Order of two Bloch levels at Z in a tetragonal lattice with space group P4̄b2

A particle in the infinite continuum has H = −∇² + V, with

V = 2.5 C₁ − C₂ + 2 C₃
C₁ = cos x cos y cos z
C₂ = cos 2x sin z − cos 2y sin z
C₃ = sin 2x sin y cos z − sin x sin 2y cos z

The coordinates are the phases bᵢ·r of the cell's reciprocal basis, so ∇² = ∂x² + ∂y² + 0.75∂z², with energies in units of ħ²b₁²/2m. Reciprocal vectors G = (h, j, l) have integer entries, and |G|² = h² + j² + 0.75l².

At Bloch vector k = (0, 0, 1/2), sector A is even under (x, y, z) → (−x + π, y + π, z), and odd under (−y + π, −x + π, −z). Sector B is even under (−x + π, y + π, z) and (−y + π, −x + π, −z). Bound their lowest levels, E_A and E_B, and Δ = E_B − E_A.

Bounds are rounded outwards (lower ones down, upper ones up). Percentages, and bounds on Δ for this V, come from the printed numbers.

Term by term V ≥ −(2.5×1 + 1×2 + 2×2) = −8.5, and subdividing the cell proves V ≥ v = −4.09.

Sector A has symmetrized waves of kinetic energy 0.1875, 1.6875, 2.1875, …, of which 16 are needed.

function | kinetic energy t | mean square
f₁ = sin(z/2) | 0.1875 | 1/2
f₂ = sin(3z/2) | 1.6875 | 1/2
f₃ = cos x cos y sin(z/2) | 2.1875 | 1/8
f₄ = cos x cos y sin(3z/2) | 3.6875 | 1/8
f₅ = cos 2x cos(z/2) − cos 2y cos(z/2) | 4.1875 | 1/2
f₆ = cos 2x sin(z/2) + cos 2y sin(z/2) | 4.1875 | 1/2
f₇ = sin 2x sin y sin(z/2) − sin x sin 2y sin(z/2) | 5.1875 | 1/4
f₈ = cos 2x cos(3z/2) − cos 2y cos(3z/2) | 5.6875 | 1/2
f₉ = cos 2x sin(3z/2) + cos 2y sin(3z/2) | 5.6875 | 1/2
f₁₀ = sin 2x sin y sin(3z/2) − sin x sin 2y sin(3z/2) | 6.6875 | 1/4
f₁₁ = cos 2x cos 2y sin(z/2) | 8.1875 | 1/8
f₁₂ = cos 2x cos 2y sin(3z/2) | 9.6875 | 1/8
f₁₃ = cos 3x cos y cos(z/2) − cos x cos 3y cos(z/2) | 10.1875 | 1/4
f₁₄ = cos 3x cos y cos(3z/2) − cos x cos 3y cos(3z/2) | 11.6875 | 1/4
f₁₅ = sin 3x sin 2y sin(z/2) − sin 2x sin 3y sin(z/2) | 13.1875 | 1/4
f₁₆ = sin 3x sin 2y sin(3z/2) − sin 2x sin 3y sin(3z/2) | 14.6875 | 1/4

C₁f₁ = −(1/2) f₃ + (1/2) f₄
C₂f₁ = (1/2) f₅ − (1/2) f₈
C₃f₁ = −(1/2) f₇ + (1/2) f₁₀
Vf₁ = −1.25 f₃ + 1.25 f₄ − 0.5 f₅ − f₇ + 0.5 f₈ + f₁₀
C₁f₃ = −(1/8) f₁ + (1/8) f₂ − (1/8) f₆ + (1/8) f₉ − (1/8) f₁₁ + (1/8) f₁₂
C₂f₃ = (1/4) f₁₃ − (1/4) f₁₄
C₃f₃ = (1/8) f₇ − (1/8) f₁₀ − (1/8) f₁₅ + (1/8) f₁₆
Vf₃ = −0.3125 f₁ + 0.3125 f₂ − 0.3125 f₆ + 0.25 f₇ + 0.3125 f₉ − 0.25 f₁₀ − 0.3125 f₁₁ + 0.3125 f₁₂ − 0.25 f₁₃ + 0.25 f₁₄ − 0.25 f₁₅ + 0.25 f₁₆

So f₁ has energy θ = 0.1875, and squared couplings (after normalization) w₃ = 1.25²/4 = 0.390625, w₄ = 1.25²/4 = 0.390625, w₅ = 0.5² = 0.25, w₇ = 1²/2 = 0.5, w₈ = 0.5² = 0.25 and w₁₀ = 1²/2 = 0.5. Orthogonal to f₁ and f₃, H ≥ t + v ≥ 1.6875 − 4.09 = −2.4025. So E = −2.5 is a lower bound if the Schur complement of H − E on f₁ and f₃ is nonnegative. Each other function lowers that by at most the product of its couplings over t + v − E, which leaves 1/2 × [[a, b], [b, c]], with
a = 2.6875 − 0.390625/2.0975 − 0.25/2.5975 − 0.5/3.5975 − 0.25/4.0975 − 0.5/5.0975 ≥ 2.106
c = 1.171875 − (25/256)/0.0975 − (25/256)/2.5975 − 0.03125/3.5975 − (25/256)/4.0975 − 0.03125/5.0975 − (25/1024)/6.5975 − (25/1024)/8.0975 − 0.03125/8.5975 − 0.03125/10.0975 − 0.03125/11.5975 − 0.03125/13.0975 ≥ 0.075
|b| = |−0.3125 + 0.125/3.5975 + 0.125/5.0975| ≤ 0.254
As a > 0 and ac ≥ b², E_A ≥ −2.5. From above, f₁ + u f₃ has energy (0.1875 − 0.625 u + 0.546875 u²)/(1 + 0.25 u²), and u = 0.57 gives E_A ≤ 0.01.

Sector B starts at t = 0.1875, 1.6875, 2.1875, …, of which 16 are needed.

function | t | mean square
g₁ = cos(z/2) | 0.1875 | 1/2
g₂ = cos(3z/2) | 1.6875 | 1/2
g₃ = cos x cos y cos(z/2) | 2.1875 | 1/8
g₄ = cos x cos y cos(3z/2) | 3.6875 | 1/8
g₅ = cos 2x cos(z/2) + cos 2y cos(z/2) | 4.1875 | 1/2
g₆ = cos 2x sin(z/2) − cos 2y sin(z/2) | 4.1875 | 1/2
g₇ = sin 2x sin y cos(z/2) − sin x sin 2y cos(z/2) | 5.1875 | 1/4
g₈ = cos 2x cos(3z/2) + cos 2y cos(3z/2) | 5.6875 | 1/2
g₉ = cos 2x sin(3z/2) − cos 2y sin(3z/2) | 5.6875 | 1/2
g₁₀ = sin 2x sin y cos(3z/2) − sin x sin 2y cos(3z/2) | 6.6875 | 1/4
g₁₁ = cos 2x cos 2y cos(z/2) | 8.1875 | 1/8
g₁₂ = cos 2x cos 2y cos(3z/2) | 9.6875 | 1/8
g₁₃ = cos 3x cos y sin(z/2) − cos x cos 3y sin(z/2) | 10.1875 | 1/4
g₁₄ = cos 3x cos y sin(3z/2) − cos x cos 3y sin(3z/2) | 11.6875 | 1/4
g₁₅ = sin 3x sin 2y cos(z/2) − sin 2x sin 3y cos(z/2) | 13.1875 | 1/4
g₁₆ = sin 3x sin 2y cos(3z/2) − sin 2x sin 3y cos(3z/2) | 14.6875 | 1/4

C₁g₁ = (1/2) g₃ + (1/2) g₄
C₂g₁ = (1/2) g₆ + (1/2) g₉
C₃g₁ = (1/2) g₇ + (1/2) g₁₀
Vg₁ = 1.25 g₃ + 1.25 g₄ − 0.5 g₆ + g₇ − 0.5 g₉ + g₁₀
C₁g₃ = (1/8) g₁ + (1/8) g₂ + (1/8) g₅ + (1/8) g₈ + (1/8) g₁₁ + (1/8) g₁₂
C₂g₃ = (1/4) g₁₃ + (1/4) g₁₄
C₃g₃ = −(1/8) g₇ − (1/8) g₁₀ + (1/8) g₁₅ + (1/8) g₁₆
Vg₃ = 0.3125 g₁ + 0.3125 g₂ + 0.3125 g₅ − 0.25 g₇ + 0.3125 g₈ − 0.25 g₁₀ + 0.3125 g₁₁ + 0.3125 g₁₂ − 0.25 g₁₃ − 0.25 g₁₄ + 0.25 g₁₅ + 0.25 g₁₆

Here θ = 0.1875, and w₃ = 1.25²/4 = 0.390625, w₄ = 1.25²/4 = 0.390625, w₆ = 0.5² = 0.25, w₇ = 1²/2 = 0.5, w₉ = 0.5² = 0.25 and w₁₀ = 1²/2 = 0.5. Keeping g₁ and g₃, with E = −2.5 below 1.6875 − 4.09:
a = 2.6875 − 0.390625/2.0975 − 0.25/2.5975 − 0.5/3.5975 − 0.25/4.0975 − 0.5/5.0975 ≥ 2.106
c = 1.171875 − (25/256)/0.0975 − (25/256)/2.5975 − 0.03125/3.5975 − (25/256)/4.0975 − 0.03125/5.0975 − (25/1024)/6.5975 − (25/1024)/8.0975 − 0.03125/8.5975 − 0.03125/10.0975 − 0.03125/11.5975 − 0.03125/13.0975 ≥ 0.075
|b| = |0.3125 + 0.125/3.5975 + 0.125/5.0975| ≤ 0.372
As a > 0 and ac ≥ b², E_B ≥ −2.5. From above, g₁ + u g₃ has energy (0.1875 + 0.625 u + 0.546875 u²)/(1 + 0.25 u²), and u = −0.57 gives E_B ≤ 0.01.

So far −2.51 ≤ Δ ≤ 2.51, which leaves the order open. Now let P project on a sector's n functions of least kinetic energy, listed above or not. Ritz's upper bound ignores the rest. Schur's lower bound keeps the couplings to them, but lowers V to −4.09 among them. Aronszajn's lowers W = V + 4.09 ≥ 0 to WP(PWP)⁻¹PW, and also bounds the second level, which Temple's inequality needs.

sector | n | Ritz (upper) | Schur | Aronszajn | Temple | (upper − best lower)/splitting | time
A | 1 | 0.19 | −2.41 | −2.41 | no bound | 1682% | 3 ms
A | 3 | −0.01 | −1.11 | −0.97 | no bound | 621% | 3 ms
A | 7 | −0.16 | −0.62 | −0.55 | −1.28 | 252% | 3 ms
A | 17 | −0.299 | −0.317 | −0.316 | −0.412 | 11% | 4 ms
A | 38 | −0.3091 | −0.3110 | −0.3109 | −0.3289 | 1.2% | 6 ms
A | 84 | −0.310492 | −0.310518 | −0.310517 | −0.311008 | 0.016% | 20 ms
A | 185 | −0.31051346 | −0.31051367 | −0.31051367 | −0.31051989 | 0.00014% | 59 ms
B | 1 | 0.19 | −2.41 | −2.41 | no bound | 1682% | 6 ms
B | 3 | −0.01 | −1.20 | −1.02 | no bound | 653% | 5 ms
B | 7 | −0.16 | −0.88 | −0.74 | −2.23 | 375% | 5 ms
B | 17 | −0.442 | −0.475 | −0.472 | −0.645 | 19% | 5 ms
B | 38 | −0.4611 | −0.4662 | −0.4659 | −0.5125 | 3.1% | 11 ms
B | 84 | −0.465071 | −0.465142 | −0.465140 | −0.466413 | 0.045% | 25 ms
B | 185 | −0.46513281 | −0.46513329 | −0.46513329 | −0.46514687 | 0.00031% | 70 ms

Hence −0.15461983 ≤ Δ ≤ −0.15461914, and B is lower. Among all the levels at this k (uncertified), E_A is band 2 and E_B is band 1.

First-order perturbation theory gives Δ = 0, missing the splitting. Second order gives 0.1875 − 0.390625/2 − 0.390625/3.5 − 0.25/4 − 0.5/5 − 0.25/5.5 − 0.5/6.5 ≈ −0.4043 for A, which is provably too low, by about 61% of |Δ|. For B it gives 0.1875 − 0.390625/2 − 0.390625/3.5 − 0.25/4 − 0.5/5 − 0.25/5.5 − 0.5/6.5 ≈ −0.4043, which is provably too high, by about 39% of |Δ|.

By Hellmann–Feynman, ⟨C⟩ is a level's slope in that term's amplitude. Every term has mean 0 in f₁ and g₁. The means in the converged states are uncertified, and the last column is proved.

term | mean in state A | in state B | Δ without the term
C₁ | −0.22 | −0.27 | [−0.000001, 0.000001]
C₂ | 0.16 | 0.13 | [−0.168, −0.167]
C₃ | −0.10 | −0.26 | [−0.000001, 0.000001]